Li₄H¹²⁺ as an even chain of five, lowest π state: a lower bound from the local energy, built term by term

An electron moves around these fixed nuclei, with positions (x, y, z) in bohr:
  1: charge 1 at (0, 0, −8.92)
  2: charge 3 at (0, 0, −5.32)
  3: charge 3 at (0, 0, −1.72)
  4: charge 3 at (0, 0, 1.88)
  5: charge 3 at (0, 0, 5.48)
E is the lowest level that is odd in x. In atomic units, without the constant repulsion between the nuclei, H = −∇²/2 + V, where V is the sum over the nuclei of −(charge)/(distance from the nucleus). The lowest such state is χ = x times a positive function, as it has no nodes beyond those that its symmetry forces. Since ∇²χ = 0, ∇²(χf) = χΔf, where Δf = ∇²f + 2∇χ·∇f/χ.
A variational calculation with many Gaussians gives E ≈ −3.307 (computed). The task is to prove a lower bound without a basis set.

Terms that are alike share a coefficient, and are written as sums:
  Σ is over all the nuclei
  Σ_A is over nucleus 1
  Σ_B is over nucleus 2
  Σ_C is over nucleus 3
  Σ_D is over nucleus 4
  Σ_F is over nucleus 5
  Σ_K is over the pair (1, 2), 3.6 apart
  Σ_L is over the pair (2, 3), 3.6 apart
  Σ_M is over the pair (3, 4), 3.6 apart
  Σ_N is over the pair (4, 5), 3.6 apart
Inside a sum, a is the electron's distance from the first nucleus and b from the second. So |∇a| = 1 and Δa = 4/a, and c = ∇a·∇b is the cosine of the angle between the directions to the two nuclei. Also r² = x² + y² + z².

The local energy of φ = χ exp(−S) is
  W = Hφ/φ = V + ΔS/2 − |∇S|²/2.
For any state ψ of this symmetry, integration by parts gives ⟨ψ|H − W|ψ⟩ = ∫|∇ψ − ψ∇φ/φ|²/2 ≥ 0, so E ≥ inf W (Barta's inequality). Here S must be finite inside the region. It may have cusps, but no kink across a surface, which would add a delta function to W. W is concave in the coefficients of S, so optimizing them is a convex problem with one constraint for each configuration, and only a few constraints are active. Adding a multiple of f to S changes W at the rate Δf/2 − ∇S·∇f. It can raise the best bound by at most its coefficient times the sum of these rates, weighted by the active constraints' Lagrange multipliers. Limits are for ε → 0⁺. Where W diverges, the constraint is that its leading coefficient is not negative, and the rates are those of that coefficient. The rates use the printed coefficients. Multipliers and optimized values are only computed. The multipliers add up to 1, apart from those where W diverges, and negligible ones are left out. “Proved” means that W ≥ the bound was verified for all configurations by interval arithmetic on boxes, with 1/r as a coordinate far away, and with each pole bounded through its coefficient. Proved bounds are rounded down, and the gaps and their percentages come from the bounds and E as printed.

Start with S = α Σ_A(a) + β Σ_B(a) + γ Σ_C(a) + δ Σ_D(a) + η Σ_F(a), a product of orbitals on all the nuclei. W's poles at the nuclei must not be negative, so α ≥ 1/2, β ≥ 3/2, γ ≥ 3/2, δ ≥ 3/2 and η ≥ 3/2. But far away all the ∇a are parallel, so |∇S|² tends to at least 169/4, and the best bound is only −169/8. S needs each cusp only near its own nucleus.

Each new term comes from a scan of simple ones, with additive constants sized from the variational calculation. Every candidate in turn is added, with all the coefficients roughly optimized, and one is picked by how close its bound comes to the computed E, with a penalty for a long formula. The other candidates shown are sampled afterwards, favouring those that gain, but leaving out any that beat it or nearly tie. Pairs of the candidates shown are tried too, though some may be skipped. A pair is kept only if it looks clearly better than those tried that include the term picked and have no tiny coefficient. The search also tries dropping a term that it added earlier. These tries are reported only when they are adopted.

Round 1. About 430 candidates are tried for a term ζf, including these:
  f = ln(Σ(exp(−1.2a))), for which, with m for the sum, ∇m = Σ((−1.2 exp(−1.2a))∇a), Δm = Σ((1.44 − 4.8/a) exp(−1.2a)) and Δf = Δm/m − |∇m|²/m².
  f = Σ_K((a − b)²/(a + b)²), Δf = Σ_K(8(a − b)/(a(a + b)²) − 8(a − b)/(b(a + b)²) + 4(1 − c)/(a + b)² − 8(a − b)²/(a(a + b)³) − 8(a − b)²/(b(a + b)³) + 12(1 + c)(a − b)²/(a + b)⁴).
  f = Σ_B(a²/(1 + a)), Δf = Σ_B(10/(1 + a) − 8a/(1 + a)² + 2a²/(1 + a)³).
  f = Σ_B(a²/(5 + a)), Δf = Σ_B(10/(5 + a) − 8a/(5 + a)² + 2a²/(5 + a)³).
With all the coefficients optimized again:
  f | best ζ | bound
  ln(Σ(exp(−1.2a))) | −1.2 | −3.38
  Σ_K((a − b)²/(a + b)²) | −5.0 | −11.19
  Σ_B(a²/(1 + a)) | −23 | −9.31
  Σ_B(a²/(5 + a)) | −16 | −6.34
Keep ln(Σ(exp(−1.2a))), so that S = α Σ_A(a) + β Σ_B(a) + γ Σ_C(a) + δ Σ_D(a) + η Σ_F(a) + ζ ln(Σ(exp(−1.2a))).
With ζ = −1.18, η = 0.26, δ = 0.125, γ = 0.122, β = 0.25 and α = 0.05, E ≥ −3.383 is proved, which leaves a gap of 0.076 to the computed E.
At the optimum, the active constraints are:
  (1) (1, 0, −0.1), 1.9 from nucleus 3: multiplier 0.5
  (2) (1.4, 0, −2.6), 1.7 from nucleus 3: multiplier 0.37
  (3) (0, 0, 6.9), 1.4 from nucleus 5: multiplier 0.07
  (4) (0.5, 0, 2.8), 1.0 from nucleus 4: multiplier 0.05
  (5) (0, 0, −6.1), 0.78 from nucleus 2: multiplier 0.01
  (6) (ε, 0, −1.72), on nucleus 3: εW → 2γ − 2.34ζ − 3 (to three digits), multiplier 0.07

Round 2. About 420 candidates are tried for a term κf, including these:
  f = Σ_K(b/(5 + a)), Δf = Σ_K(4/(b(5 + a)) − 4b/(a(5 + a)²) − 2c/(5 + a)² + 2b/(5 + a)³).
  f = 1/Σ(a), for which, with m for the sum, ∇m = Σ((1)∇a), Δm = Σ(4/a) and Δf = 2|∇m|²/m³ − Δm/m².
  f = ln(Σ_A(exp(−0.8a)) + Σ_B(exp(−0.8a)) + 2 Σ_C(exp(−0.8a)) + Σ_D(exp(−0.8a)) + Σ_F(exp(−0.8a))).
  f = Σ_D(√(5 + a²)), Δf = Σ_D(5/√(5 + a²) − a²/((5 + a²)√(5 + a²))).
  f = Σ_M(ln(5 + (a − b)²)), Δf = Σ_M(8(a − b)/(a(5 + (a − b)²)) − 8(a − b)/(b(5 + (a − b)²)) + 4(1 − c)/(5 + (a − b)²) + 8(a − b)²(c − 1)/(5 + (a − b)²)²).
  f = Σ_A(√(5 + a²)), Δf = Σ_A(5/√(5 + a²) − a²/((5 + a²)√(5 + a²))).
  f = Σ_L(ln(a + b)), Δf = Σ_L(4/(a(a + b)) + 4/(b(a + b)) − 2(1 + c)/(a + b)²).
With all the coefficients optimized again:
  f | rates at (1), (2), (3), (4), (5), (6) | weighted sum | best κ | bound
  Σ_K(b/(5 + a)) | −0.0020, 0.030, −0.041, −0.031, 0.070, 0 | 0.0064 | 4.1 | −3.372
  1/Σ(a) | −0.0021, 0.00088, 0.0050, 0.0013, 0.0025, −0.0043 | −0.00059 | −13 | −3.378
  ln(Σ_A(exp(−0.8a)) + Σ_B(exp(−0.8a)) + 2 Σ_C(exp(−0.8a)) + Σ_D(exp(−0.8a)) + Σ_F(exp(−0.8a))) | −0.16, 0.25, 0.70, −0.31, −0.45, −1.5 | −0.064 | −0.81 | −3.352
  Σ_D(√(5 + a²)) | 0.572, −0.514, −1.65, 0.370, −1.58, 0 | −0.017 | −0.21 | −3.378
  Σ_M(ln(5 + (a − b)²)) | 0.61, −0.13, −0.067, −0.54, −0.083, −0.80 | 0.17 | 0.27 | −3.367
  Σ_A(√(5 + a²)) | −0.103, 0.588, −2.08, −1.06, 2.10, 0 | −0.012 | −1.4 | −3.377
  Σ_L(ln(a + b)) | 0.011, 0.012, −0.20, −0.16, −0.23, 0.56 | 0.025 | 0.58 | −3.375
Keep ln(Σ_A(exp(−0.8a)) + Σ_B(exp(−0.8a)) + 2 Σ_C(exp(−0.8a)) + Σ_D(exp(−0.8a)) + Σ_F(exp(−0.8a))), so that S = α Σ_A(a) + β Σ_B(a) + γ Σ_C(a) + δ Σ_D(a) + η Σ_F(a) + ζ ln(Σ(exp(−1.2a))) + κ ln(Σ_A(exp(−0.8a)) + Σ_B(exp(−0.8a)) + 2 Σ_C(exp(−0.8a)) + Σ_D(exp(−0.8a)) + Σ_F(exp(−0.8a))).
With κ = −0.8, ζ = −0.75, η = 0.3, δ = 0.08, γ = 0.02, β = 0.17 and α = 0.155, E ≥ −3.353 is proved, which leaves a gap of 0.046.
At the optimum, the active constraints are:
  (1) (1.35, 0, −2.17), 1.4 from nucleus 3: multiplier 0.404
  (2) (1.34, 0, 1.97), 1.3 from nucleus 4: multiplier 0.35
  (3) (1.1, 0, −0.3), 1.8 from nucleus 3: multiplier 0.24
  (4) (0, 0, 7.5), 2.0 from nucleus 5: multiplier 0.006
  (5) (ε, 0, −1.72), on nucleus 3: εW → 2γ − 2.34ζ − 1.51κ − 3 (to three digits), multiplier 0.072
  (6) (ε, 0, 1.88), on nucleus 4: εW → 2δ − 2.34ζ − 1.37κ − 3 (to three digits), multiplier 0.027

Round 3. About 410 candidates are tried for a term νf, including these:
  f = ln(Σ_A(exp(−0.8a)) + Σ_B(exp(−0.8a)) + Σ_C(exp(−0.8a)) + 0.2 Σ_D(exp(−0.8a)) + Σ_F(exp(−0.8a))).
  f = Σ_N(ln(a² + b²)), Δf = Σ_N(20/(a² + b²) − 4a²/(a² + b²)² − 4b²/(a² + b²)² − 8abc/(a² + b²)²).
  f = Σ_D(ln(0.5 + a²)), Δf = Σ_D(10/(0.5 + a²) − 4a²/(0.5 + a²)²).
  f = ln(Σ_A(exp(−1.5a)) + Σ_B(exp(−1.5a)) + Σ_C(exp(−1.5a)) + 0.03 Σ_D(exp(−1.5a)) + Σ_F(exp(−1.5a))).
  f = ln(Σ_A(exp(−1.5a)) + Σ_B(exp(−1.5a)) + Σ_C(exp(−1.5a)) + 10 Σ_D(exp(−1.5a)) + Σ_F(exp(−1.5a))).
With all the coefficients optimized again:
  f | rates at (1), (2), (3), (4), (5), (6) | weighted sum | best ν | bound
  ln(Σ_A(exp(−0.8a)) + Σ_B(exp(−0.8a)) + Σ_C(exp(−0.8a)) + 0.2 Σ_D(exp(−0.8a)) + Σ_F(exp(−0.8a))) | 0.17, 0.26, −0.032, 1.0, −1.5, −1.0 | 0.023 | 0.55 | −3.340
  Σ_N(ln(a² + b²)) | −0.153, 0.0219, 0.234, −0.782, 0, 0 | −0.0027 | no gain (meaning under about 1% of what is left to gain)
  Σ_D(ln(0.5 + a²)) | −0.25, −0.39, 0.45, −0.70, 0, 0 | −0.13 | −0.17 | −3.348
  ln(Σ_A(exp(−1.5a)) + Σ_B(exp(−1.5a)) + Σ_C(exp(−1.5a)) + 0.03 Σ_D(exp(−1.5a)) + Σ_F(exp(−1.5a))) | 0.35, 0.81, −0.15, 1.9, −3.0, −2.3 | 0.12 | 0.048 | −3.348
  ln(Σ_A(exp(−1.5a)) + Σ_B(exp(−1.5a)) + Σ_C(exp(−1.5a)) + 10 Σ_D(exp(−1.5a)) + Σ_F(exp(−1.5a))) | 0.48, 0.19, −0.42, 2.0, −2.9, −3.0 | −0.12 | −0.022 | −3.350
Keep ln(Σ_A(exp(−0.8a)) + Σ_B(exp(−0.8a)) + Σ_C(exp(−0.8a)) + 0.2 Σ_D(exp(−0.8a)) + Σ_F(exp(−0.8a))), so that S = α Σ_A(a) + β Σ_B(a) + γ Σ_C(a) + δ Σ_D(a) + η Σ_F(a) + ζ ln(Σ(exp(−1.2a))) + κ ln(Σ_A(exp(−0.8a)) + Σ_B(exp(−0.8a)) + 2 Σ_C(exp(−0.8a)) + Σ_D(exp(−0.8a)) + Σ_F(exp(−0.8a))) + ν ln(Σ_A(exp(−0.8a)) + Σ_B(exp(−0.8a)) + Σ_C(exp(−0.8a)) + 0.2 Σ_D(exp(−0.8a)) + Σ_F(exp(−0.8a))).
With ν = 0.56, κ = −1.9, ζ = −0.41, η = 0.35, δ = 0.01, γ = 0.01, β = 0.13 and α = 0.207, E ≥ −3.341 is proved, which leaves a gap of 0.034.
At the optimum, the active constraints are:
  (1) (1.33, 0, −1.79), 1.3 from nucleus 3: multiplier 0.69
  (2) (1.5, 0, 2.5), 1.6 from nucleus 4: multiplier 0.2
  (3) (0.4, 0, 1), 0.97 from nucleus 4: multiplier 0.06
  (4) (0, 0, −0.1), 1.6 from nucleus 3: multiplier 0.05
  (5) (ε, 0, −1.72), on nucleus 3: εW → 2γ − 2.34ζ − 1.51κ − 1.49ν − 3 (to three digits), multiplier 0.039
  (6) (ε, 0, 1.88), on nucleus 4: εW → 2δ − 2.34ζ − 1.37κ − 1.01ν − 3 (to three digits), multiplier 0.031

Round 4. About 410 candidates are tried for a term τf, including these:
  f = z²/√(2 + r²), Δf = −9z²/((2 + r²)√(2 + r²)) + 3r²z²/((2 + r²)²√(2 + r²)) + 2/√(2 + r²).
  f = Σ_L(ln(0.5 + (a − b)²)), Δf = Σ_L(8(a − b)/(a(0.5 + (a − b)²)) − 8(a − b)/(b(0.5 + (a − b)²)) + 4(1 − c)/(0.5 + (a − b)²) + 8(a − b)²(c − 1)/(0.5 + (a − b)²)²).
  f = Σ_C(a²/(5 + a)), Δf = Σ_C(10/(5 + a) − 8a/(5 + a)² + 2a²/(5 + a)³).
  f = Σ_C(ln(5 + a²)), Δf = Σ_C(10/(5 + a²) − 4a²/(5 + a²)²).
  f = ln(Σ(1/(1 + a²))), for which, with m for the sum, ∇m = Σ((−2a/(1 + a²)²)∇a), Δm = Σ(8a²/(1 + a²)³ − 10/(1 + a²)²) and Δf = Δm/m − |∇m|²/m².
  f = ln(Σ(1/(0.5 + a))), for which, with m for the sum, ∇m = Σ((−1/(0.5 + a)²)∇a), Δm = Σ(2/(0.5 + a)³ − 4/(a(0.5 + a)²)) and Δf = Δm/m − |∇m|²/m².
  f = Σ_C(ln(0.5 + a²)), Δf = Σ_C(10/(0.5 + a²) − 4a²/(0.5 + a²)²).
With all the coefficients optimized again:
  f | rates at (1), (2), (3), (4), (5), (6) | weighted sum | best τ | bound
  z²/√(2 + r²) | 0.0174, −0.487, 0.699, 0.754, 0, 0 | −0.0058 | no gain
  Σ_L(ln(0.5 + (a − b)²)) | −0.031, 0.0014, −0.19, −0.46, −1.1, 0 | −0.098 | −0.018 | −3.338
  Σ_C(a²/(5 + a)) | 0.055, −0.40, 0.91, 0.42, 0, 0 | 0.034 | no gain
  Σ_C(ln(5 + a²)) | 0.025, −0.24, 0.63, 0.37, 0, 0 | 0.026 | no gain
  ln(Σ(1/(1 + a²))) | 0.26, 0.42, −0.72, −0.37, 0, 0 | 0.20 | 0.072 | −3.334
  ln(Σ(1/(0.5 + a))) | 0.15, 0.17, −0.24, −0.19, −2.9, −3.0 | −0.093 | −0.017 | −3.339
  Σ_C(ln(0.5 + a²)) | −0.38, −0.31, 0.89, 0.59, 0, 0 | −0.24 | −0.025 | −3.337
Keep ln(Σ(1/(1 + a²))), so that S = α Σ_A(a) + β Σ_B(a) + γ Σ_C(a) + δ Σ_D(a) + η Σ_F(a) + ζ ln(Σ(exp(−1.2a))) + κ ln(Σ_A(exp(−0.8a)) + Σ_B(exp(−0.8a)) + 2 Σ_C(exp(−0.8a)) + Σ_D(exp(−0.8a)) + Σ_F(exp(−0.8a))) + ν ln(Σ_A(exp(−0.8a)) + Σ_B(exp(−0.8a)) + Σ_C(exp(−0.8a)) + 0.2 Σ_D(exp(−0.8a)) + Σ_F(exp(−0.8a))) + τ ln(Σ(1/(1 + a²))).
With τ = 0.07, ν = 0.5, κ = −1.75, ζ = −0.5, η = 0.34, δ = 0.027, γ = 0.01, β = 0.194 and α = 0.146, E ≥ −3.336 is proved, which leaves a gap of 0.029.
At the optimum, the active constraints are:
  (1) (1.7, 0, 2.5), 1.8 from nucleus 4: multiplier 0.3292
  (2) (1.6, 0, −2.1), 1.6 from nucleus 3: multiplier 0.31
  (3) (0.72, 0, −1.85), 0.73 from nucleus 3: multiplier 0.13
  (4) (0, 0, −0.1), 1.6 from nucleus 3: multiplier 0.12
  (5) (0.6, 0, 1.5), 0.71 from nucleus 4: multiplier 0.11
  (6) (0, 0, 8), 2.5 from nucleus 5: multiplier 0.0008

Round 5. About 400 candidates are tried for a term ξf, including these:
  f = Σ_L(ln(a + b)).
  f = Σ_N((a − b)⁴), Δf = Σ_N(16(a − b)³/a − 16(a − b)³/b + 24(1 − c)(a − b)²).
  f = Σ_M(ln(0.5 + (a − b)²)), Δf = Σ_M(8(a − b)/(a(0.5 + (a − b)²)) − 8(a − b)/(b(0.5 + (a − b)²)) + 4(1 − c)/(0.5 + (a − b)²) + 8(a − b)²(c − 1)/(0.5 + (a − b)²)²).
  f = ln(Σ_A(exp(−2a)) + Σ_B(exp(−2a)) + 10 Σ_C(exp(−2a)) + Σ_D(exp(−2a)) + Σ_F(exp(−2a))).
  f = Σ_M(ln(5 + (a − b)²)).
One more from the sample is left out, because its weighted sum of rates is unreliable.
With all the coefficients optimized again:
  f | rates at (1), (2), (3), (4), (5), (6) | weighted sum | best ξ | bound
  Σ_L(ln(a + b)) | −0.109, −0.0987, 0.346, 0.0637, 0.149, −0.186 | 0.0024 | no gain
  Σ_N((a − b)⁴) | 40, 9.2, −21, −120, −200, −87 | −23 | −0.00045 | −3.3291
  Σ_M(ln(0.5 + (a − b)²)) | −0.12, −0.11, −0.88, 4.5, −0.68, −0.065 | 0.28 | no gain
  ln(Σ_A(exp(−2a)) + Σ_B(exp(−2a)) + 10 Σ_C(exp(−2a)) + Σ_D(exp(−2a)) + Σ_F(exp(−2a))) | 1.2, 0.86, −2.3, −1.3, −2.5, 3.0 | −0.066 | −0.020 | −3.3332
  Σ_M(ln(5 + (a − b)²)) | −0.044, −0.021, −0.55, 0.83, −0.24, −0.049 | −0.019 | −0.057 | −3.3332
Keep Σ_N((a − b)⁴), so that S = α Σ_A(a) + β Σ_B(a) + γ Σ_C(a) + δ Σ_D(a) + η Σ_F(a) + ζ ln(Σ(exp(−1.2a))) + κ ln(Σ_A(exp(−0.8a)) + Σ_B(exp(−0.8a)) + 2 Σ_C(exp(−0.8a)) + Σ_D(exp(−0.8a)) + Σ_F(exp(−0.8a))) + ν ln(Σ_A(exp(−0.8a)) + Σ_B(exp(−0.8a)) + Σ_C(exp(−0.8a)) + 0.2 Σ_D(exp(−0.8a)) + Σ_F(exp(−0.8a))) + τ ln(Σ(1/(1 + a²))) + ξ Σ_N((a − b)⁴).
With ξ = −0.0005, τ = 0.1, ν = 0.9, κ = −2.37, ζ = −0.386, η = 0.43, δ = −0.07, γ = 0.012, β = 0.1 and α = 0.25, E ≥ −3.331 is proved, which leaves a gap of 0.024.

In all, S = 0.25 Σ_A(a) + 0.1 Σ_B(a) + 0.012 Σ_C(a) − 0.07 Σ_D(a) + 0.43 Σ_F(a) − 0.386 ln(Σ(exp(−1.2a))) − 2.37 ln(Σ_A(exp(−0.8a)) + Σ_B(exp(−0.8a)) + 2 Σ_C(exp(−0.8a)) + Σ_D(exp(−0.8a)) + Σ_F(exp(−0.8a))) + 0.9 ln(Σ_A(exp(−0.8a)) + Σ_B(exp(−0.8a)) + Σ_C(exp(−0.8a)) + 0.2 Σ_D(exp(−0.8a)) + Σ_F(exp(−0.8a))) + 0.1 ln(Σ(1/(1 + a²))) − 0.0005 Σ_N((a − b)⁴)
gives E ≥ −3.331. The gap is 0.73% of the binding energy, −E.